Positive kernels for the spin-1 chain with Heisenberg couplings (1/2)^(r − 1), short-range Ising bonds and single-ion anisotropy

Each site n ∈ ℤ has a spin Sₙ of length 1 (ħ = 1), and

H = Σₙ Σᵣ J(r) Sₙ·Sₙ₊ᵣ + Σₙ [SᶻₙSᶻₙ₊₁ − 0.5 (Sᶻₙ)²],

with J(r) = (1/2)^(r − 1) for every r ≥ 1. Bound the ground-state energy per site, e, with no cut-off on the range.

Bounds are rounded outwards (lower ones down, upper ones up), and each term of a lower bound, such as the self-energy, is rounded down. Gaps and percentages come from the printed numbers.

For a block of ℓ adjacent spins with total spin T, let Q(ℓ) = T² ≥ 0. Summed over positions, it holds each pair at distance r < ℓ with weight 2(ℓ − r), and each Sₙ² with weight ℓ. Since J = 1, 1/2, 1/4, 1/8, 1/16, 1/32, … is convex, the numbers a(ℓ) = [J(ℓ − 1) − 2J(ℓ) + J(ℓ + 1)]/2 are positive: a(4) = 1/32, a(5) = 1/64, a(6) = 1/128, a(7) = 1/256, …. Per site, the sum of a(ℓ)Q(ℓ) over ℓ ≥ 4 is ½G(0) Sₙ² + Σᵣ G(r) Sₙ·Sₙ₊ᵣ, where G equals J for r ≥ 3 and continues inwards along a straight line, G(2) = 3/8, G(1) = 1/2 and G(0) = 5/8. G is called a positive kernel because this operator is nonnegative.

Taking that operator out of H leaves J − G = 1/2 at r = 1 and 1/8 at r = 2, the short-range terms, and the self-energy −(5/16) Sₙ² = −5/8. Apart from that constant, this is the sum of the translates of

K = (1/4) (S₁·S₂ + S₂·S₃) + (1/8) S₁·S₃ + (1/2) (Sᶻ₁Sᶻ₂ + Sᶻ₂Sᶻ₃) − (1/6) [(Sᶻ₁)² + (Sᶻ₂)² + (Sᶻ₃)²],

and so at least K's lowest level per site. The sectors of K begin at −1.349 for total Sᶻ = 0 (7 states), −1.9446 for ±1 (6), −0.349 for ±2 (3) and 1.125 for ±3 (1). So e ≥ −1.9446 − 0.625 = −2.5696.

A matrix-product state of bond dimension 24, with blocks of over 49 spins bounded piecewise by Cauchy–Schwarz, gives e ≤ −2.324. It has ⟨Q(4)⟩ = 2.48, ⟨Q(5)⟩ = 3.84, ⟨Q(6)⟩ = 3.41, ⟨Q(7)⟩ = 4.76 and ⟨Q(12)⟩ = 6.17. Its Σ a(ℓ)⟨Q(ℓ)⟩ over 4 ≤ ℓ ≤ 49 is 0.203, which is 83% of the gap from −2.324 down to −2.5696.

Using only blocks with ℓ ≥ 6 gives G(0), …, G(4) ≈ 0.2188, 0.1875, 0.15625, 0.1250, 0.0938, so J − G ≈ 0.8125, 0.3438, 0.1250, 0.0312. Sharing each remaining term unevenly among its copies on five spins gives

K = 0.1 S₁·S₂ + 0.30625 S₂·S₃ + 0.30625 S₃·S₄ + 0.1 S₄·S₅ − 0.08 S₁·S₃ + 0.5038 S₂·S₄ − 0.08 S₃·S₅ + 0.0625 S₁·S₄ + 0.0625 S₂·S₅ + 0.0312 S₁·S₅ − 0.16 Sᶻ₁Sᶻ₂ + 0.66 Sᶻ₂Sᶻ₃ + 0.66 Sᶻ₃Sᶻ₄ − 0.16 Sᶻ₄Sᶻ₅ + 0.02 (Sᶻ₁)² − 0.18 (Sᶻ₂)² − 0.18 (Sᶻ₃)² − 0.18 (Sᶻ₄)² + 0.02 (Sᶻ₅)².

The lowest sectors of K begin at −2.176 for total Sᶻ = 0, −2.1778 for ±1, −2.048 for ±2 and −1.835 for ±3. So e ≥ −2.1778 − 0.2188 (self-energy) − 0.0003 (rounding of the couplings) = −2.3969.

Below, couplings that fit in a cluster are bounded by minimizing over density matrices with equal left and right marginals. The longer ones are each set to their least value, −2 J(r), or absorbed in a kernel that equals J at those distances. It is the straight line, or an optimized one that may hold any squares of weighted sums of 25 adjacent spins. A gap is the distance to −2.324 as a fraction of that bound's depth below the infinite-temperature energy of −1/3.

spins | ΣJ beyond the cluster | bond by bond | gap | straight line | gap | optimized | gap | its time
3 | 0.50 | −3.220 | 45% | −2.556 | 12% | −2.489 | 8.3% | 0.2 s
4 | 0.25 | −3.000 | 34% | −2.478 | 7.7% | −2.439 | 5.8% | 0.4 s
5 | 0.13 | −2.544 | 11% | −2.396 | 3.6% | −2.370 | 2.3% | 1 s

Altogether −2.370 ≤ e ≤ −2.324. The lower bound comes from the table's optimized entry for five spins, by a separate certificate that is not printed. On five spins the optimized kernel leaves a gap of 0.046, 4.8 times smaller than the 0.220 from bounding far bonds one by one. The kernels there, and the uncertified means of Sₙ·Sₙ₊ᵣ, are:

r | J | straight-line G | optimized G | mean with the optimized G | in the trial state
0 | – | 0.219 | 0.132 | – | –
1 | 1.0 | 0.188 | 0.099 | −1.247 | −1.246
2 | 0.50 | 0.156 | 0.071 | 0.958 | 0.956
3 | 0.25 | 0.125 | 0.062 | −0.942 | −0.933
4 | 0.13 | 0.094 | 0.066 | 0.929 | 0.905